Choosing moments to bound the energy of a seven-site cluster with 15 bonds in the Hubbard model

The seven sites have one orbital each, and the 15 bonds are 1–2–…–7, 1–4, 1–6, 2–5, 2–7, 3–5, 3–6, 3–7, 4–7 and 5–7. The Hamiltonian is H = −t Σ hᵢⱼ + U Σ nᵢ↑nᵢ↓, where hᵢⱼ = Σσ (c†ᵢσ cⱼσ + h.c.) hops along a bond. Here t = 1 and U = 6, so energies are in units of t.

E₀ is the lowest energy of this finite lattice model with four electrons. Which of nine families of constraints raise a lower bound on it most cheaply?

Bounds are rounded outwards (lower ones down, upper ones up). Unless stated otherwise, gaps and percentages come from the printed numbers.

The one-electron levels are −4.412, −0.472, 0 (twice), 1 (twice) and 2.883, so four free electrons close a shell below a gap of 0.472, at a total of −9.77. With the interaction, the best determinant found, which breaks spin symmetry with |n↑ − n↓| up to 0.85, gives E₀ ≤ −7.4095, and a Lanczos vector of spin 1 over 441 determinants gives E₀ ≤ −7.9431. Their difference, 0.5336, serves as the correlation energy.

A ground state makes the matrix ⟨A†B⟩ positive semidefinite for A, B in any list of operators, and has ⟨A†(Σnᵢ − 4)⟩ = 0, so the least ⟨H⟩ under these conditions is a lower bound. The first list has 1, cᵢσ, nᵢ, nᵢ↑nᵢ↓, cᵢ↑cᵢ↓, the spins Sᵢ and their adjoints. Averaging over spin rotations and the 36 permutations of the sites that preserve H leaves 39 unknown moments, and the bound is −9.4237. No state has the optimal moments found. They make site 1 empty, single and double with probabilities p₀ = 0.000, p₁ = 1.000 and p₂ = 0.000, for which Cauchy–Schwarz limits √(⟨h₁₂⟩² + ⟨h₁₄⟩² + ⟨h₁₆⟩²) to √(8p₁)(√p₀ + √p₂) = 0.00, yet they have √(0.698² + 0.698² + 0.698²) = 1.21.

At site 1 the equations of motion are
  [c₁↑, H] = −c₂↑ − c₄↑ − c₆↑ + 6n₁↓c₁↑,
  [n₁↓c₁↑, H] = 6n₁↓c₁↑ − (n₁↓c₂↑ − S⁻₁c₂↓ + c†₂↓c₁↑c₁↓) − (n₁↓c₄↑ − S⁻₁c₄↓ + c†₄↓c₁↑c₁↓) − (n₁↓c₆↑ − S⁻₁c₆↓ + c†₆↓c₁↑c₁↓).
They suggest some of these nine candidates, each taken together with adjoints, spin-rotated images and i ↔ j:
- Hubbard operators: nᵢ↓cᵢ↑ on the 7 sites
- bond hops: c†ᵢσ cⱼσ′ on the 15 bonds
- spin-dressed electrons: Sᶻᵢcⱼ↑ + S⁻ᵢcⱼ↓ on the 15 bonds
- charge-dressed electrons: nᵢcⱼ↑ on the 15 bonds
- assisted hops: Σσ (nᵢ,−σ − ½)c†ᵢσ cⱼσ on the 15 bonds
- spin-dressed Hubbard operators: Sᶻᵢ(nⱼ↓ − ½)cⱼ↑ + S⁻ᵢ(nⱼ↑ − ½)cⱼ↓ on the 15 bonds
- distant spin dressings: Sᶻᵢcₖ↑ + S⁻ᵢcₖ↓ on the 6 pairs i, k two bonds apart
- distant pair dressings: c†ₖ↓cᵢ↑cᵢ↓ on the 6 pairs i, k two bonds apart
- three-site density matrices: ρ ⪰ 0 on the 31 connected triples

Each round tries every candidate left. The table gives the share of the remaining gap that it closes, and in brackets the moments that it adds. Of those that close at least 2% and a third of the round's largest share, the best per added moment is kept. A row ends when its family is kept. We stop after six rounds. Figures for sets whose bounds aren't printed use unrounded values.

candidate | round 1 | round 2 | round 3 | round 4 | round 5 | round 6
Hubbard operators | 53% (13)
bond hops | 23% (50) | 10% (45) | 9% (39) | 4% (26) | 1% (16) | 1% (15)
spin-dressed electrons | 0% (50) | 69% (51) | 62% (62)
charge-dressed electrons | 6% (49) | 28% (50) | 37% (70) | 31% (71)
assisted hops | 24% (102) | 1% (92) | 14% (92) | 6% (88) | 0.3% (66) | 1% (66)
spin-dressed Hubbard operators | 0% (58) | 21% (51) | 28% (76) | 16% (84) | 16% (111) | 16% (127)
distant spin dressings | 0% (20) | 61% (21)
distant pair dressings | 1% (18) | 19% (22) | 14% (25) | 7% (36) | 9% (51)
three-site density matrices | 28% (227) | 53% (214) | 34% (206) | 15% (168) | 5% (137) | 7% (122)

round | added | moments | largest block | seconds for the kept set | E₀ ≥ | gap/correlation energy
1 | Hubbard operators | 52 | 10 | 0.04 | −8.6332 | 129%
2 | distant spin dressings | 73 | 17 | 0.07 | −8.2150 | 51%
3 | spin-dressed electrons | 135 | 32 | 0.1 | −8.0456 | 19%
4 | charge-dressed electrons | 206 | 47 | 0.3 | −8.0138 | 13%
5 | distant pair dressings | 257 | 54 | 0.4 | −8.0072 | 12%
6 | spin-dressed Hubbard operators | 384 | 69 | 0.8 | −7.9972 | 10%

The spin-dressed electrons work together with the Hubbard operators: they raise the bound by under 0.001 in round 1, but by 0.473 in round 2. Once the spin-dressed electrons are in, the gain from three-site density matrices falls from 0.092 to 0.015. Leaving one family out of the final set multiplies its gap by 21 (Hubbard operators), 1.98 (distant spin dressings), 2.3 (spin-dressed electrons), 1.46 (charge-dressed electrons), 1.09 (distant pair dressings) and 1.18 (spin-dressed Hubbard operators).

Here are some uncertified moments of the optima found, beside the symmetry-averaged trial state's. Spin correlations are left out where the energy needn't fix them yet.

moment | round 1 | round 2 | round 6 | trial state
⟨n₁⟩ | 0.822 | 0.831 | 0.840 | 0.844
⟨n₂⟩ | 0.616 | 0.565 | 0.593 | 0.587
⟨n₃⟩ | 0.444 | 0.491 | 0.461 | 0.465
⟨n₁↑n₁↓⟩ | 0.006 | 0.009 | 0.011 | 0.010
⟨n₂↑n₂↓⟩ | 0.011 | 0.013 | 0.016 | 0.017
⟨n₃↑n₃↓⟩ | 0.014 | 0.023 | 0.022 | 0.022
⟨h₁₂⟩ | 0.590 | 0.493 | 0.447 | 0.438
⟨h₂₃⟩ | 0.530 | 0.527 | 0.531 | 0.528
⟨h₃₅⟩ | 0.865 | 0.899 | 0.874 | 0.882
⟨S₁·S₂⟩ | – | – | −0.009 | 0.049
⟨S₂·S₃⟩ | – | – | −0.032 | −0.031
⟨S₃·S₅⟩ | – | – | −0.097 | −0.100

The mean occupations per one-electron orbital, each rounded on its own, are:

level | round 1 | round 2 | round 6 | trial state
−4.412 | 1.970 | 1.927 | 1.892 | 1.889
−0.472 | 0.995 | 1.061 | 0.997 | 1.002
0.000 | 0.506 | 0.464 | 0.526 | 0.523
1.000 | 0.011 | 0.042 | 0.024 | 0.024
2.883 | 0.002 | 0.001 | 0.011 | 0.014

With the multipliers checked in interval arithmetic, the families kept give −7.9972 ≤ E₀ ≤ −7.9431. For other values of U, here is the bracket with the first list and Hubbard operators, and the share of it that one more family closes.

U | −8 | −2 | 1 | 2 | 4 | 8 | 16
E₀ ≤ | −19.941 | −11.781 | −8.956 | −8.675 | −8.246 | −7.720 | −7.233
E₀ ≥ | −20.680 | −11.922 | −9.184 | −9.041 | −8.816 | −8.481 | −8.071
bond hops | 3% | 1% | 4% | 7% | 9% | 10% | 9%
spin-dressed electrons | 14% | 36% | 66% | 71% | 70% | 68% | 65%
charge-dressed electrons | 48% | 58% | 19% | 23% | 26% | 30% | 34%
assisted hops | 7% | <0.1% | <0.1% | 0% | 0.2% | 2% | 8%
spin-dressed Hubbard operators | 6% | 12% | 12% | 14% | 17% | 24% | 38%
distant spin dressings | 21% | 46% | 47% | 56% | 58% | 62% | 63%
distant pair dressings | 21% | 38% | 6% | 11% | 16% | 20% | 21%
three-site density matrices | 72% | 56% | 37% | 46% | 51% | 54% | 54%